N-representability conditions beyond T1 and T2: 7 electrons in 6 orbitals of the isocyanato radical with its N–C bond stretched to 2.10 Å

The isocyanato radical (CNO, SMILES [N]=C=O), with its N–C bond stretched from 1.20 to 2.10 Å. It lies along z. Bond lengths in Å: C–O 1.16. We keep 7 electrons in 6 localized ROHF/def2-SVP orbitals of the doublet, and freeze the other 14. Filled in the mean field: 1 = sp(C), 2 = s(N), 3 = px(N). Half filled: 4 = py(N). Empty: 5 = πx*(C–O), 6 = pz(N).

H = Σ h_pq E_pq + ½ Σ (pq|rs)(E_pq E_rs − δ_qr E_ps), where E_pq = a_p†a_q + b_p†b_q, and a and b annihilate up and down electrons. Our bounds are for this finite model, defined by these rounded integrals, with h_pq = h_qp, (pq|rs) = (qp|rs) = (rs|pq) and all others zero. All energies are in millihartree.
h11 = −2812, h22 = −3969, h33 = −3460, h44 = −3511, h55 = −1916, h66 = −3530, h12 = −131, h16 = 306, h26 = 128, h35 = 165
(11|11) = 626, (11|22) = 313, (11|33) = 310, (11|44) = 310, (11|55) = 503, (11|66) = 369, (22|22) = 683, (22|33) = 648, (22|44) = 662, (22|55) = 230, (22|66) = 663, (33|33) = 663, (33|44) = 609, (33|55) = 233, (33|66) = 614, (44|44) = 692, (44|55) = 229, (44|66) = 628, (55|55) = 565, (55|66) = 270, (66|66) = 707
(12|12) = 10, (13|13) = 5, (14|14) = 4, (15|15) = 72, (16|16) = 56, (23|23) = 132, (24|24) = 135, (25|25) = 3, (26|26) = 129, (34|34) = 34, (35|35) = 11, (36|36) = 34, (45|45) = 1, (46|46) = 35, (56|56) = 8
(11|12) = 8, (11|16) = 85, (11|26) = −61, (11|35) = 22, (22|12) = 5, (22|16) = −94, (22|26) = 6, (22|35) = −55, (33|12) = 8, (33|16) = −82, (33|26) = −10, (33|35) = −56, (44|12) = 8, (44|16) = −86, (44|26) = −10, (44|35) = −50, (55|12) = −3, (55|16) = 82, (55|26) = −38, (55|35) = 31, (66|12) = 11, (66|16) = −88, (66|26) = −19, (66|35) = −46
(12|16) = −6, (12|26) = −33, (13|15) = 12, (13|23) = 5, (13|25) = −1, (13|36) = −9, (13|56) = 4, (14|24) = 4, (14|46) = −9, (15|23) = 10, (15|25) = −5, (15|56) = 22, (16|26) = −4, (16|35) = 19, (23|25) = −18, (23|36) = −8, (23|56) = 1, (24|46) = −8, (25|56) = −1, (26|35) = −6, (34|45) = −4, (36|56) = −4

We want a narrow window on the energy E of the lowest doublet. What should we reach for if even the three-index conditions T1 and T2 aren't enough? The variational 2-RDM (two-electron reduced density matrix) lower bound, or bootstrap, is a semidefinite program. Its unknowns are the one- and two-body moments (expectation values), and it minimizes ⟨H⟩ under conditions that the true state meets. The moments that it finds, the minimizer, need not be those of any state. They can be taken real, and averaged over spin rotations and the changes of orbitals' signs that leave H unchanged. For an open shell, averaging over rotations makes the program smaller but the bound weaker. We start with the sum rules ⟨N⟩ = 7, ⟨E_pq N⟩ = 7⟨E_pq⟩ and ⟨S²⟩ = ¾, and with ⟨O†O⟩ ≥ 0 for every O that removes two electrons (the P condition), adds two (Q) or moves one (G). Once we have added the three-index conditions, we set a target for the gap. At each step we try several further conditions, and keep the cheapest that meets the target, or else the cheapest that gains at least nine tenths as much as the best.

For orbital 1, say, n1 = E11, m1 = 2 − n1, q1 = n1 − 1, S1 is its spin, and z1, s1 and d1 project on zero, single and double occupation. A configuration lists the number of electrons in each orbital. The upper bound comes from a trial state, here the lowest doublet eigenvector, at −14273.222. Its main configurations, with their weights rounded down, are 222100 93.4%, 121111 2.2%, 220102 1.5%, 202102 0.89%, 221110 0.82%, 022120 0.54%. Numbers are computed in floating point unless they are called proved. Proved bounds are rounded outwards. Unproved energies and gains can be off by 1 in their last digit, as we round them so that they add up. Working uses the printed numbers, an expectation value given without working uses the unrounded moments, and a 0 may be a small number rounded.

P, Q and G give −14289.555, which leaves a gap of 16.333. We show a few of the moments, rounded, in units of 10⁻³. We mostly pick ones that differ a lot from the trial state's, or that a test below depends on.
moment | meaning | trial state | minimizer
m3 | holes in px(N) | 63 | 256
s4 | py(N) singly occupied | 1000 | 921
m1n5 | holes in sp(C) times electrons in πx*(C–O) | 47 | 126
S3·S5 | spin correlation of px(N) and πx*(C–O) | −20 | −56
S4·S5 | spin correlation of py(N) and πx*(C–O) | −8 | −72
E61 | an electron from sp(C) to pz(N) | −53 | −112
E61² | a pair from sp(C) to pz(N) | −76 | −198
Against the trial state, the minimizer changes the terms of H that move no electrons by +16.69. Among the others, it saves most on moving an electron from sp(C) to pz(N) (−12.05), then a pair from sp(C) to pz(N) (−6.86), then a pair from sp(C) to πx*(C–O) (−6.48).

Erdahl's T1 condition is ⟨O†O + OO†⟩ ≥ 0 for any sum O of products of three annihilators. The three-body terms cancel. T2 is like T1, but for products of a creator followed by two annihilators. The negative eigenvalues of the whole T1 matrix, over spin orbitals, add up to −462 in those units, with most weight on products of the orbitals 145 (22%), 156 (14%), 135 (13%) and 346 (10%). Those of T2 add up to −1724, led by 4†15 (9%), 6†15 (7%), 5†45 (7%) and 3†15 (6%).

To find the numbered tests, we scan thousands of simple inequalities at the minimizer, and pick a few that it breaks, favouring short ones with a large estimated gain. For contrast, we sometimes add one that it meets.

(1) An odd number of electrons in sp(C), py(N) and πx*(C–O) leaves a net spin. With Y = m1 + q4 − n5 and T = S1 + S4 + S5, Y + 2Tz is odd, so its square is at least 1, and averaging over rotations gives 3Y² + 4T² ≥ 3.
⟨Y²⟩ = ⟨1 + m1 + n5 + 2 z1 − s4 + 2 d5 + 2 m1q4 − 2 m1n5 − 2 q4n5⟩ = 1000 + 83 + 100 + 2(27) − 921 + 2(18) + 2(−18) − 2(126) − 2(−2) = 68
⟨T²⟩ = ⟨¾ s1 + ¾ s4 + ¾ s5 + 2 S1·S4 + 2 S1·S5 + 2 S4·S5⟩ = ¾(29) + ¾(921) + ¾(64) + 2(−43) + 2(8) + 2(−72) = 546.5
⟨3Y² + 4T² − 3⟩ = 3(68) + 4(546.5) − 3000 = −610, which is impossible. The trial state gives 151.

(2) While πx*(C–O) holds one electron, the other orbitals have spin 0 or 1, to make ½ in all. Then S5·S = ½(S² + S5² − (S − S5)²) is ¾ or −¼. So S5·S ≥ −¼ s5.
⟨S5·S⟩ = ⟨¾ s5 + S1·S5 + S2·S5 + S3·S5 + S4·S5 + S5·S6⟩ = ¾(64) + 8 + (−2) + (−56) + (−72) + (−26) = −100
⟨¼ s5 + S5·S⟩ = ¼(64) + (−100) = −84, which is impossible. The trial state gives 2.

T2′ extends T2 by letting each of its two squares add its own single annihilators, on any of the same orbitals, to O.
Adding all of T1, which costs 2695, leaves 6.569. Adding all of T2′ as well, which costs 30201, leaves 1.140.

Step 1. Together they give −14274.362, which leaves a gap of 1.140. We set a target of 0.15. The unit is now 10⁻⁴.
moment | meaning | trial state | minimizer
q4 | excess electrons in py(N) | 0 | 412
s4 | py(N) singly occupied | 10000 | 9587
S3·S5 | spin correlation of px(N) and πx*(C–O) | −197 | −252
S4·S5 | spin correlation of py(N) and πx*(C–O) | −83 | −195
E61 | an electron from sp(C) to pz(N) | −533 | −591
Against the trial state, the minimizer changes the terms of H that move no electrons by +2.31. Among the others, it saves most on moving an electron from sp(C) to pz(N) (−1.69), then two electrons from sp(C) and px(N) to πx*(C–O) and pz(N) (−0.99), then a pair from py(N) to pz(N) (−0.51).

(3) W = 3 S3·S5 + 2 S4·S5 vanishes unless πx*(C–O) has an unpaired electron. If only orbital 3 has one too, W ≥ −9/4, and if only 4 has, W ≥ −3/2. If both have, W is 5/4 in the quartet and −5/4 ± ½√7 in the doublets. So, rounding down, W ≥ −(21/8) s5.
⟨(21/8) s5 + 3 S3·S5 + 2 S4·S5⟩ = (21/8)(395) + 3(−252) + 2(−195) ≈ −109, which is impossible. The trial state gives 79. Mixing in 109/188 ≈ 58% of the trial state would repair it, so alone it can close at most that much of the gap.

(4) While πx*(C–O) holds one electron, the other orbitals have spin 0 or 1, to make ½ in all. Then S5·S = ½(S² + S5² − (S − S5)²) is ¾ or −¼. So S5·S ≥ −¼ s5.
⟨S5·S⟩ = ⟨¾ s5 + S1·S5 + S2·S5 + S3·S5 + S4·S5 + S5·S6⟩ = ¾(395) + 60 + 0 + (−252) + (−195) + (−87) ≈ −178
⟨¼ s5 + S5·S⟩ = ¼(395) + (−178) ≈ −79, which is impossible. The trial state gives 20.4.

(5) The spin of py(N) can couple to pz(N) only while that holds one electron, and S4·S6 is −¾ in a singlet and ¼ in a triplet. So S4·S6 ≤ ¼ s6.
⟨¼ s6 − S4·S6⟩ = ¼(375) − 90 = 3.75, so it holds. The trial state gives 26.2.

We can ask that a few orbitals have a positive reduced density matrix, with only the electron numbers and spins that the other orbitals can complete. Its higher moments are new unknowns, shared with any other condition on those orbitals. Three-positivity is ⟨O†O⟩ ≥ 0 for every O with terms of degree one and three, with the three-body moments as new unknowns.
A condition's cost is its number of Lagrange multipliers: one for an equation or inequality, and r(r + 1)/2 for each spin block with r rows, which makes 2034 for P, Q and G. Its least eigenvalue is that of its matrix at the current minimizer, in the moments' units, with a row for each distinct product of operators. Its gain is the rise in the bound when we add it and solve again. A density matrix has a row for each allowed state. Higher moments are chosen to make the least eigenvalue as large as possible, even where kept conditions share them.
To search for good orbitals for a type and size of condition, we find its least eigenvalue on up to 20 sets, and try those where it is lowest. Other candidates may just take the orbitals of a numbered test.
condition | cost | least eigenvalue | gain
(3) alone | 1 | – | 0.151
(4) for every choice of orbitals | 6 | – | 0.462
density matrix of {3,4,5} | 104 | −1.7 | 0.206
density matrix of {1,3,4,5} | 846 | −0.60 | 0.252
density matrix of {2,3,4,5} | 846 | −0.60 | 0.221
density matrix of {3,4,5,6} | 846 | −0.77 | 0.467
density matrices of all triples | 2080 | −1.7 | 0.309
three-positivity on {3,4,5,6} | 5732 | −11 | 0.276
three-positivity on {1,3,4,5,6} | 21330 | −21 | 0.644
three-positivity on {2,3,4,5,6} | 21330 | −11 | 0.326
We keep three-positivity on {1,3,4,5,6}, and the gap falls to 0.496.

Step 2.
moment | meaning | trial state | minimizer
m3 | holes in px(N) | 628 | 724
q4 | excess electrons in py(N) | 0 | 64
s4 | py(N) singly occupied | 10000 | 9932
E61 | an electron from sp(C) to pz(N) | −533 | −553
E61E53 | electrons from sp(C) to pz(N) and from px(N) to πx*(C–O) | −2717 | −2779

The Brillouin conditions are ⟨[H, E_pq]⟩ = 0, which holds in any eigenstate.
condition | cost | least eigenvalue | gain
Brillouin conditions | 15 | – | 0.001
density matrix of {2,4,6} | 104 | −0.08 | 0.009
density matrix of {1,2,4,6} | 846 | −0.06 | 0.094
density matrix of {1,2,5,6} | 846 | −0.04 | 0.093
density matrix of {2,3,4,6} | 846 | −0.03 | 0.010
density matrix of {3,4,5,6} | 846 | −0.03 | 0.026
three-positivity on {1,2,4,6} | 5732 | −1.6 | 0.075
three-positivity on {1,2,3,4,6} | 21330 | −1.8 | 0.143
three-positivity on {1,2,3,5,6} | 21330 | −2.3 | 0.301
The last addition has cut the gain of the density matrix of {3,4,5,6} from 0.467 to 0.026. We keep three-positivity on {1,2,3,5,6}, and the gap falls to 0.195.

Step 3. The unit is now 10⁻⁵.
moment | meaning | trial state | minimizer
q4 | excess electrons in py(N) | 0 | 322
s4 | py(N) singly occupied | 100000 | 99639
m3q4 | holes in px(N) times excess electrons in py(N) | 0 | 340
E21 | an electron from sp(C) to s(N) | 859 | 933
E61 | an electron from sp(C) to pz(N) | −5332 | −5384

condition | cost | least eigenvalue | gain
density matrix of {2,4,6} | 104 | −0.16 | 0.004
density matrix of {1,2,4,6} | 846 | −0.33 | 0.057
density matrix of {2,3,4,6} | 846 | −0.07 | 0.009
density matrix of {3,4,5,6} | 846 | −0.22 | 0.042
three-positivity on {1,2,4,6} | 5732 | −8.0 | 0.043
three-positivity on {1,2,3,4,6} | 21330 | −9.8 | 0.074
three-positivity on {1,2,4,5,6} | 21330 | −8.5 | 0.073
The last addition has raised the gain of the density matrix of {3,4,5,6} from 0.026 to 0.042. We keep the density matrix of {1,2,4,6}, and the gap falls to 0.138.

These three additions cost 43506, and meet the target. Leaving out each addition in turn would lose 0.580, 0.264 and 0.057. With our additions but without T2′, the gap would be 0.172. For the member of the multiplet with Sz = S, which S₊ annihilates, instead of the average over rotations, P, Q, G, T1 and T2′ alone would leave 0.112.

For the conditions that we kept, the Lagrange multipliers write H as a constant plus terms with nonnegative expectation values (a sum-of-squares certificate, too long to print). Rounding them and the trial state, checking in exact arithmetic and rounding the result outwards proves −14273.360 ≤ E ≤ −14273.221.
Evaluating the certificate in the trial state shows where the remaining gap is, rounded so as to add up: 0.001 in all of T1, 0.015 in all of T2′, 0.086 in three-positivity on {1,3,4,5,6}, 0.026 in three-positivity on {1,2,3,5,6} and 0.010 in the density matrix of {1,2,4,6}. The other conditions have under 0.001 each.